Contact forces on a line: energy bounds for ABCD with masses 2 : 6 : 4 : 1

Particles on a continuous line, at zero total momentum, have H = Σpᵢ²/2mᵢ − Σgᵢⱼ δ(xᵢ − xⱼ), with ħ = 1, masses m_A = 2, m_B = 6, m_C = 4 and m_D = 1, and couplings g_AB = 4, g_AC = 1, g_AD = 0, g_BC = 2, g_BD = 2 and g_CD = 1. Bound the bottom E of the spectrum of ABCD, and test its stability.

Bounds given as decimals are rounded outwards (lower ones down, upper ones up), and decimal values of ε down. Percentages come from the printed numbers.

Pairs. If the kinetic energy is shared out as Σaᵢⱼpᵢⱼ², with pᵢⱼ conjugate to xᵢ − xⱼ, each attractive pair contributes at least −g²/4a. With μ the reduced mass, the naive a = 1/(6μ) drops the pairs' overall motion, and Hall and Post's a = (mᵢ + mⱼ)/(2μΣm) does not. Their optimized version also mixes spectators' momenta into each pᵢⱼ (particles are numbered alphabetically). Percentages are gaps to the best upper bound, relative to its size.
The attractive pairs AB, AC, BC, BD and CD get a = (1/9, 1/8, 5/72, 7/36, 5/24) and E ≥ −36 − 2 − 72/5 − 36/7 − 6/5 = −2056/35 (145%), or a = (8/39, 9/52, 25/156, 49/156, 25/104) and E ≥ −39/2 − 13/9 − 156/25 − 156/49 − 26/25 ≥ −31.41 (31%). With p₁₂ = (p₁ − p₂)/2 − (27/104)p₃ − (15/52)p₄, p₁₃ = (p₁ − p₃)/2 + (3/85)p₂ − (13/170)p₄, p₂₃ = (p₂ − p₃)/2 + (33/116)p₁ + (17/116)p₄, p₂₄ = (p₂ − p₄)/2 + (79/169)p₁ + (297/676)p₃ and p₃₄ = (p₃ − p₄)/2 + (283/710)p₁ + (28/71)p₂, the shares can be a = (0.3040, 0.09967, 0.1586, 0.3951, 0.1917), rounded down, and E ≥ −25.81 (7.8%).

Orderings. Cut space into the orderings of the particles, and split each contact's g into shares y and y′ for the two orderings that meet there. In one ordering, give the particles numbers u that step up by y from left to right. Completing the squares |∂ᵢΨ + 2mᵢuᵢΨ|², with Σmu shifted to 0, absorbs those shares and leaves the energy ε = −2[Σmu² − (Σmu)²/Σm], so E ≥ min ε. One choice is y = g/2. Another is Barta's, 2mᵢuᵢ = −∂ᵢ ln ψ for ψ = exp(−Σκᵢⱼ|xᵢ − xⱼ|) with κ = μg, and then ε is ψ's local energy. Mirror images are counted together.
Here κ = 6 (AB), 4/3 (AC), 0 (AD), 24/5 (BC), 12/7 (BD) and 4/5 (CD).
ordering | ε for y = g/2 | 2mu from ψ | its ε
ABCD | −366/13 | −22/3, −18/35, 16/3, 88/35 | −20.19
ABDC | −450/13 | −22/3, −18/35, 32/35, 104/15 | −1492/75
ACBD | −175/13 | −22/3, −64/15, 318/35, 88/35 | −644/25
ACDB | −226/13 | −22/3, −64/15, −32/35, 438/35 | −29.19
ADBC | −180/13 | −22/3, −88/35, 102/35, 104/15 | −23.33
ADCB | −135/13 | −22/3, −88/35, −8/3, 438/35 | −30.55
BACD | −514/13 | −438/35, 14/3, 16/3, 88/35 | −25.22
BADC | −450/13 | −438/35, 14/3, 32/35, 104/15 | −24.93
BCAD | −135/13 | −438/35, 8/3, 22/3, 88/35 | −30.55
BDAC | −150/13 | −438/35, 32/35, 14/3, 104/15 | −24.93
CABD | −42 | −104/15, −14/3, 318/35, 88/35 | −1612/75
CBAD | −408/13 | −104/15, −102/35, 22/3, 88/35 | −23.33
Halving is limited by CABD, where u = (0, 1/2, 5/2, 7/2) and E ≥ −2[201/4 − (39/2)²/13] = −42 (75%). Barta's choice is limited by ADCB, and gives E ≥ −30.55 (28%).

Best shares. Maximizing min ε, with y + y′ ≥ g at each contact, is a convex problem, whose solution is rounded here. The last column compares its multipliers with the orderings' probabilities in the best one-term trial state, each rounded so that they add up to 1.
ordering | y | ε | probability
ABCD | 1.959, 0.788, 0.58 | −24.01 | 0.164 / 0.172
ABDC | 1.933, 0.607, 0.42 | −24.01 | 0.056 / 0.061
ACBD | 1.253, 1.212, 0.636 | −24.01 | 0.126 / 0.119
ACDB | 1.102, 0.113, 1.364 | −24.01 | 0.029 / 0.026
ADBC | 0.586, 1.393, 0.803 | −24.01 | 0.051 / 0.052
ADCB | 0.459, 0.887, 1.197 | −24.02 | 0.036 / 0.032
BACD | 2.041, −0.296, 0.527 | −24.00 | 0.107 / 0.108
BADC | 2.067, −0.602, 0.473 | −24.01 | 0.036 / 0.038
BCAD | 1.236, 1.296, −0.459 | −24.01 | 0.101 / 0.092
BDAC | 1.45, 0.602, −0.102 | −24.04 | 0.026 / 0.027
CABD | −0.253, 1.99, 0.55 | −24.02 | 0.119 / 0.122
CBAD | 0.764, 2.01, −0.586 | −24.01 | 0.149 / 0.151
So E ≥ −24.04, and with six decimals in y, E ≥ −24.008 (0.24%, 0.1 s).

Upper bounds. The state exp(−Σ c × gap between neighbours) is continuous if each rate c depends only on the two groups that the gap separates, and an ordering then has weight Π1/c, as does its mirror image.
Barta's ψ has c = 22/3 (A|BCD), 438/35 (B|ACD), 104/15 (C|ABD), 88/35 (D|ABC), 824/105 (AB|CD), 58/5 (AC|BD) and 1034/105 (AD|BC), and the weighted mean of its unrounded ε gives E ≤ −23.85. Rates (7.5, 12, 7.3, 2.6, 8.3, 12, 9.7) give −23.890, and a sum of six such terms gives −23.951 (4.0 s).

Result. The same method bounds the fragments, whose energies are the break-up thresholds. For the whole cluster, −24.008 ≤ E ≤ −23.951. The thresholds obey E(ABC) ≥ −20.475, E(ABD) ≥ −13.770, E(CD) + E(AB) ≥ −12.400 and E(BCD) ≥ −8.195, and the rest are no lower than the last, so ABCD is stable by at least 3.4.